Power iteration with two-sided bounds for hard-core bosons on a strip of three triangles

The bonds ⟨ij⟩ are 1–2, 1–3, 2–3, 2–4, 3–4, 3–5, 4–5. N bosons, at most one to a site, have H = Σ [V nᵢnⱼ − t(bᵢ†bⱼ + bⱼ†bᵢ)]. Enclose the lowest eigenvalue E₀ for
  (a) N = 3; t = 3 on 1–3, 3–5 and 2 elsewhere; V = 3 on 2–3, 3–4 and 2 elsewhere
  (b) N = 3; t = 3 on 2–3, 2–4, 3–4 and 2 elsewhere; V = 4 on 2–3, 2–4, 3–4 and 8 elsewhere
  (c) N = 3; t = 1; V = 3
  (d) N = 3; t = 3; V = −4

Bounds are rounded outwards (lower ones down, upper ones up). Percentages come from the rounded numbers as printed.

(a) No off-diagonal element is positive, so by Perron–Frobenius some ground state is nonnegative and has every symmetry. Up to the site permutation (1 5)(2 4), the amplitudes (with their weights) are ψ₁ on 11100 (2), ψ₂ on 11010 (2), ψ₃ on 11001 (2), ψ₄ on 10110 (2), ψ₅ on 10101 (1), ψ₆ on 01110 (1). The weight w counts the configurations that share an amplitude. H is symmetric for the squared norm Σ wψ², and ⟨H⟩ = Σ wψ(Hψ)/Σ wψ². On the amplitudes, H acts as
  (Hψ)₁ = 7ψ₁ − 2ψ₂ − 3ψ₃ − 2ψ₄
  (Hψ)₂ = −2ψ₁ + 4ψ₂ − 2ψ₃ − 2ψ₄ − 3ψ₆
  (Hψ)₃ = −3ψ₁ − 2ψ₂ − 3ψ₄ − 2ψ₅
  (Hψ)₄ = −2ψ₁ − 2ψ₂ − 3ψ₃ + 5ψ₄ − 2ψ₅ − 2ψ₆
  (Hψ)₅ = −4ψ₃ − 4ψ₄ + 4ψ₅
  (Hψ)₆ = −6ψ₂ − 4ψ₄ + 8ψ₆

For any positive ψ, E₀ lies between the least and the greatest ratio Hψ/ψ (Collatz–Wielandt), taken entry by entry. A well-chosen constant minus H amplifies the ground state. Apply 7 − H repeatedly, removing common factors. Each row gives valid bounds, rounded outwards, with the first entry that sets each, and the best are kept:
ψ | Hψ | least ratio | greatest ratio
(1, 1, 1, 1, 1, 1) | (0, −5, −10, −6, −4, −2) | −10.0000 (ψ₃) | 0.0000 (ψ₁)
(7, 12, 17, 13, 11, 9) | (−52, −53, −106, −64, −76, −52) | −7.4286 (ψ₁) | −4.4166 (ψ₂)
(101, 137, 225, 155, 153, 115) | (−552, −759, −1348, −912, −908, −522) | −5.9912 (ψ₃) | −4.5391 (ψ₆)
The last ψ has ⟨H⟩ = −1407744/243874 ≤ −5.7724.

Hence −5.9912 ≤ E₀ ≤ −5.7724, a gap of 2.8% of the trial energy's depth below the best unsymmetrized configuration (at 2). Numerically (uncertified) E₀ ≈ −5.7855, so the lower bound has 94% of the slack.

(b) Now
  (Hψ)₁ = 20ψ₁ − 3ψ₂ − 2ψ₃ − 3ψ₄
  (Hψ)₂ = −3ψ₁ + 12ψ₂ − 2ψ₃ − 3ψ₄ − 2ψ₆
  (Hψ)₃ = −2ψ₁ − 2ψ₂ + 5ψ₃ − 2ψ₄ − 3ψ₅
  (Hψ)₄ = −3ψ₁ − 3ψ₂ − 2ψ₃ + 12ψ₄ − 2ψ₅ − 2ψ₆
  (Hψ)₅ = −6ψ₃ − 4ψ₄ + 16ψ₅
  (Hψ)₆ = −4ψ₂ − 4ψ₄ + 12ψ₆

Apply 17 − H repeatedly:
ψ | Hψ | least ratio | greatest ratio
(1, 1, 1, 1, 1, 1) | (12, 2, −4, 0, 6, 4) | −4.0000 (ψ₃) | 12.0000 (ψ₁)
(5, 15, 21, 17, 11, 13) | (−38, 46, −2, 54, −18, 28) | −7.6000 (ψ₁) | 3.1765 (ψ₄)
(123, 209, 359, 235, 205, 193) | (410, 330, 46, 310, 186, 540) | 0.1281 (ψ₃) | 3.3334 (ψ₁)
The last ψ has ⟨H⟩ = 559878/565106 ≤ 0.9908.

Hence 0.1281 ≤ E₀ ≤ 0.9908, a gap of 12% of the trial energy's depth below the best unsymmetrized configuration (at 8). Numerically E₀ ≈ 0.8778, so the lower bound has 87% of the slack.

(c) Now
  (Hψ)₁ = 9ψ₁ − ψ₂ − ψ₃ − ψ₄
  (Hψ)₂ = −ψ₁ + 6ψ₂ − ψ₃ − ψ₄ − ψ₆
  (Hψ)₃ = −ψ₁ − ψ₂ + 2ψ₃ − ψ₄ − ψ₅
  (Hψ)₄ = −ψ₁ − ψ₂ − ψ₃ + 6ψ₄ − ψ₅ − ψ₆
  (Hψ)₅ = −2ψ₃ − 2ψ₄ + 6ψ₅
  (Hψ)₆ = −2ψ₂ − 2ψ₄ + 9ψ₆

Apply 8 − H repeatedly:
ψ | Hψ | least ratio | greatest ratio
(1, 1, 1, 1, 1, 1) | (6, 2, −2, 1, 2, 5) | −2.0000 (ψ₃) | 6.0000 (ψ₁)
(2, 6, 10, 7, 6, 3) | (−5, 14, −1, 15, 2, 1) | −2.5000 (ψ₁) | 2.3334 (ψ₂)
(21, 34, 81, 41, 46, 23) | (33, 38, 20, 41, 32, 57) | 0.2469 (ψ₃) | 2.4783 (ψ₆)
(135, 234, 628, 287, 336, 127) | (66, 227, 264, 262, 186, 101) | 0.4203 (ψ₃) | 0.9701 (ψ₂)
The last ψ has ⟨H⟩ = 681351/1228493 ≤ 0.5547.

Hence 0.4203 ≤ E₀ ≤ 0.5547, a gap of 5.5% of the trial energy's depth below the best unsymmetrized configuration (at 3). Numerically E₀ ≈ 0.5442, so the lower bound has 92% of the slack.

(d) Now
  (Hψ)₁ = −12ψ₁ − 3ψ₂ − 3ψ₃ − 3ψ₄
  (Hψ)₂ = −3ψ₁ − 8ψ₂ − 3ψ₃ − 3ψ₄ − 3ψ₆
  (Hψ)₃ = −3ψ₁ − 3ψ₂ − 7ψ₃ − 3ψ₄ − 3ψ₅
  (Hψ)₄ = −3ψ₁ − 3ψ₂ − 3ψ₃ − 8ψ₄ − 3ψ₅ − 3ψ₆
  (Hψ)₅ = −6ψ₃ − 6ψ₄ − 8ψ₅
  (Hψ)₆ = −6ψ₂ − 6ψ₄ − 12ψ₆

Apply −9 − H repeatedly:
ψ | Hψ | least ratio | greatest ratio
(1, 1, 1, 1, 1, 1) | (−21, −20, −19, −23, −20, −24) | −24.0000 (ψ₆) | −19.0000 (ψ₃)
(12, 11, 10, 14, 11, 15) | (−249, −241, −214, −289, −232, −330) | −22.0000 (ψ₆) | −20.6428 (ψ₄)
(141, 142, 124, 163, 133, 195) | (−2979, −3005, −2605, −3509, −2786, −4170) | −21.5277 (ψ₄) | −20.9473 (ψ₅)
The last ψ has ⟨H⟩ = (−840078 − 853420 − 646040 − 1143934 − 370538 − 813150)/(39762 + 40328 + 30752 + 53138 + 17689 + 38025) ≤ −21.2439.

Hence −21.5277 ≤ E₀ ≤ −21.2439, a gap of 3.1% of the trial energy's depth below the best unsymmetrized configuration (at −12). Numerically E₀ ≈ −21.2471, so the lower bound has 99% of the slack.